Exactly solvable pieces for the spin-3/2 Heisenberg model on the frustrated bilayer honeycomb lattice, J = (1, 1, 1)

Spins 3/2 sit on the infinite frustrated bilayer honeycomb lattice. Its 2D cell has four sites (A1 to A4), and A4(−1,0) is A4 shifted by (−1,0) cells. Each cell's 14 bonds form three symmetry classes:
class 1, J₁ = 1: A1–A4, A1–A4(−1,0), A1–A4(0,−1), A2–A3, A2–A3(1,0), A2–A3(0,1) (in a layer, making separate nets)
class 2, J₂ = 1: A1–A3, A2–A4 (rungs, making dimers)
class 3, J₃ = 1: A1–A2, A1–A2(−1,0), A1–A2(0,−1), A3–A4, A3–A4(−1,0), A3–A4(0,−1) (diagonals between the layers, making separate nets)
H = Σ J Sᵢ·Sⱼ counts each bond once, with ħ = 1. Bound the ground-state energy per site, e.

Decimal bounds are rounded outwards (lower ones down, upper ones up). Gaps and percentages come from the printed numbers.

Let cₖ be the mean of ⟨S·S⟩ over class k. The classes have 3/2, 1/2 and 3/2 bonds per site, so e = (3/2)c₁ + (1/2)c₂ + (3/2)c₃. An operator inequality on a small piece, averaged over its symmetry copies, constrains c₁, c₂ and c₃ in any state. Minimizing e under such constraints gives a lower bound. A piece's sites are numbered as listed, and a sum of spins shares its letter with its quantum number.

Single bonds allow −15/4 ≤ c₁, c₂, c₃ ≤ 9/4, so e ≥ −105/8, with the optimum c = (−15/4, −15/4, −15/4).

Stars.
(a) On the seven-arm star {A1, A2, A3, A4, A2(−1,0), A2(0,−1), A4(−1,0), A4(0,−1)}, K = S₂+…+S₈ and T = S₁+K give S₁·K = (1/2)T(T+1) − (1/2)K(K+1) − 15/8, with minimum −69/4 at (K, T) = (21/2, 9) (next −63/4 at (19/2, 8), then −57/4 at (17/2, 7)). Its bonds 1–4, 1–7, 1–8 (class 1), 1–3 (class 2) and 1–2, 1–5, 1–6 (class 3) give 3c₁ + c₂ + 3c₃ ≥ −69/4, which the last optimum's −105/4 violates.
By (a), e = (1/2)(3c₁ + c₂ + 3c₃) ≥ −69/8, now at c = (−11/4, −9/4, −9/4).

Simplices.
(b) On the tetrahedron {A1, A2, A3, A4}, T = S₁+S₂+S₃+S₄ gives S₁·S₂ + S₁·S₃ + S₁·S₄ + S₂·S₃ + S₂·S₄ + S₃·S₄ = (1/2)T(T+1) − 15/2, with minimum −15/2 at T = 0 (next −13/2 at 1, then −9/2 at 2). Its bonds 1–4, 2–3 (class 1), 1–3, 2–4 (class 2) and 1–2, 3–4 (class 3) give 2c₁ + 2c₂ + 2c₃ ≥ −15/2, which the last optimum's −29/2 violates.
The new optimum also rests on a piece of an earlier kind.
(c) On the six-arm star {A1, A2, A4, A2(−1,0), A2(0,−1), A4(−1,0), A4(0,−1)}, K = S₂+…+S₇ and T = S₁+K give S₁·K = (1/2)T(T+1) − (1/2)K(K+1) − 15/8, with minimum −15 at (K, T) = (9, 15/2) (next −27/2 at (8, 13/2), then −12 at (7, 11/2)). Its bonds 1–3, 1–6, 1–7 (class 1) and 1–2, 1–4, 1–5 (class 3) give 3c₁ + 3c₃ ≥ −15, which the last optimum's −15 just meets.
By (c) and (b), e = (1/3)(3c₁ + 3c₃) + (1/4)(2c₁ + 2c₂ + 2c₃) ≥ −5 − 15/8 = −55/8, now at c = (−11/4, 5/4, −9/4).

Complete multipartite pieces.
(d) On the square {A1, A2, A3, A4} (opposite corners first), K = S₁+S₂, L = S₃+S₄ and T = K+L give K·L = (1/2)T(T+1) − (1/2)L(L+1) − (1/2)K(K+1), with minimum −12 at (K, L, T) = (3, 3, 0) (next −11 at (3, 3, 1)). Its bonds 1–4, 2–3 (class 1) and 1–3, 2–4 (class 2) give 2c₁ + 2c₂ ≥ −12, which the last optimum's −3 satisfies.
They gain nothing, as c = (−11/4, 5/4, −9/4) still satisfies all 3 inequalities kept for these pieces. The others are 2c₂ + 2c₃ ≥ −12, from equal weights on the square {A1, A4, A2, A3} (opposite corners first); and 6c₁ + 6c₃ ≥ −30, from equal weights on the complete bipartite graph of 2 + 6 sites {A1, A3, A2, A4, A2(−1,0), A2(0,−1), A4(−1,0), A4(0,−1)}.

Pieces with weighted inner bonds.
(e) On the three-triangle windmill {A1, A2, A4, A2(−1,0), A4(−1,0), A2(0,−1), A4(0,−1)}, K = S₂+S₃, L = S₄+S₅, M = S₆+S₇, N = K+L+M and T = S₁+N give 2S₁·N + S₆·S₇ + S₄·S₅ + S₂·S₃ = T(T+1) − N(N+1) + (1/2)M(M+1) + (1/2)L(L+1) + (1/2)K(K+1) − 15, with minimum −93/4 at (K, L, M, N, T) = (2, 2, 2, 6, 9/2), (2, 2, 3, 7, 11/2), (2, 3, 3, 8, 13/2) and (3, 3, 3, 9, 15/2) (next −89/4), up to swapping like groups of sites. Its bonds 1–3, 1–5, 1–7 (class 1), 2–3, 4–5, 6–7 (class 2) and 1–2, 1–4, 1–6 (class 3), counted with their weights, give 6c₁ + 3c₂ + 6c₃ ≥ −93/4, which the last optimum's −105/4 violates.
By (c) and (e), e = (1/6)(3c₁ + 3c₃) + (1/6)(6c₁ + 3c₂ + 6c₃) ≥ −5/2 − 31/8 = −51/8, now at c = (−11/4, 9/4, −9/4).

Trial states give upper bounds.
Put A2 and A4 down and A1 and A3 up in every cell. Then 6 of 6, 0 of 2 and 6 of 6 bonds are antiparallel, so c = (−9/4, 9/4, −9/4) and e ≤ −45/8 = −5.625.
On each antiparallel bond, with i up and j down, now apply exp(−2iθ SˣᵢSʸⱼ), and write s = sin θ, u = cos θ. These gates commute, and a partner of spin S shortens a site's mean spin by u^(2S). Summing 2S over a site's partners gives m = 18. With g = uᵐ⁻¹, a gated bond's ⟨S·S⟩ is multiplied by gᵢgⱼ + s(gᵢ + gⱼ), and any other's by u^(2S) for each partner that its ends don't share:
  c₁ = −(9/4)u³⁴ − (9/2)su¹⁷
  c₂ = 9/4
  c₃ = −(9/4)u³⁴ − (9/2)su¹⁷
At s = 0.06, c ≈ (−2.37804, 2.25, −2.37804) and e ≤ −6.0091.

Each row keeps the pieces above it, except in the last column. Gaps run from the exact fractions above to the −6.0091 of the gated state, relative to its magnitude.
pieces added | inequalities kept for these pieces (the strongest for each left side) | e ≥ | gap | e ≥ from these and single bonds
single bonds | 6 | −13.1250 | 118% | −13.1250
stars | 17 | −8.6250 | 44% | −8.6250
simplices | 1 | −6.8750 | 14% | −7.8750
complete multipartite pieces | 3 | −6.8750 | 14% | −9.2500
pieces with weighted inner bonds | 259 | −6.3750 | 6.1% | −6.3750
The last column also rests on:
  for simplices, e = (−c₂) + (3/4)(2c₁ + 2c₂ + 2c₃) ≥ −9/4 − 45/8 = −63/8
  for complete multipartite pieces, e = (1/8)(2c₁ + 2c₂) + (1/8)(2c₂ + 2c₃) + (5/24)(6c₁ + 6c₃) ≥ −3/2 − 3/2 − 25/4 = −37/4
  for pieces with weighted inner bonds, e = (1/4)(−c₂) + (1/4)(6c₁ + 3c₂ + 6c₃) ≥ −9/16 − 93/16 = −51/8
Of the inequalities kept in all rows together, 273 aren't printed above, as no bound in the table needs them.

So −6.3750 ≤ e ≤ −6.0091. The gated state leaves slack 0.7318 in (c) and 1.4635 in (e). Multiplied by 1/6 and 1/6, that is 33% and 67% of the gap of 0.3659. With e ≤ −6.0091, single bonds and the lettered inequalities force c₁ ≤ −0.518; c₂ ≥ 0.786; c₃ ≤ −0.518.

Varying J₃ alone also uses:
  3c₁ ≥ −33/4, from equal weights on the three-arm star {A1, A4, A4(−1,0), A4(0,−1)}
  2c₁ + c₂ + 6c₃ ≥ −75/4, from weights 2 (1–2, 1–3, 1–4, 1–5) and 1 (4–5) on the 5-site piece {A1, A2(−1,0), A2(0,−1), A2, A4}
  12c₁ + 4c₂ + 3c₃ ≥ −141/4, from weights 4 (1–2, 1–3, 1–4, 1–5) and 1 (2–3, 2–4, 2–5) on the 5-site piece {A1, A3, A4, A4(−1,0), A4(0,−1)}
  30c₁ + 10c₂ + 9c₃ ≥ −351/4, from weights 10 (1–2, 1–3, 1–4, 1–5) and 3 (2–3, 2–4, 2–5) on the 5-site piece {A1, A3, A4, A4(−1,0), A4(0,−1)}
  6c₁ + 4c₂ + 6c₃ ≥ −21, from weights 1 (1–2, 1–3, 1–4, 1–5, 1–6, 1–7, 1–8, 2–3, 2–4, 2–5, 2–6, 2–7, 2–8, 3–4, 5–6, 7–8) on the 8-site piece {A1, A3, A2, A4, A2(−1,0), A4(−1,0), A2(0,−1), A4(0,−1)}
The bound is then a broken line:
J₃ | optimal c | e ≥
0 to 1/4 | (−9/4, −15/4, 9/4) | −21/4 + (27/8)J₃
1/4 to 3/10 | (−11/4, −3/4, 1/4) | −9/2 + (3/8)J₃
3/10 to 1/2 | (−11/4, 3/8, −1) | −63/16 − (3/2)J₃
1/2 to 1 | (−11/4, 9/4, −9/4) | −3 − (27/8)J₃
1 to 2 | (−9/4, 9/4, −11/4) | −9/4 − (33/8)J₃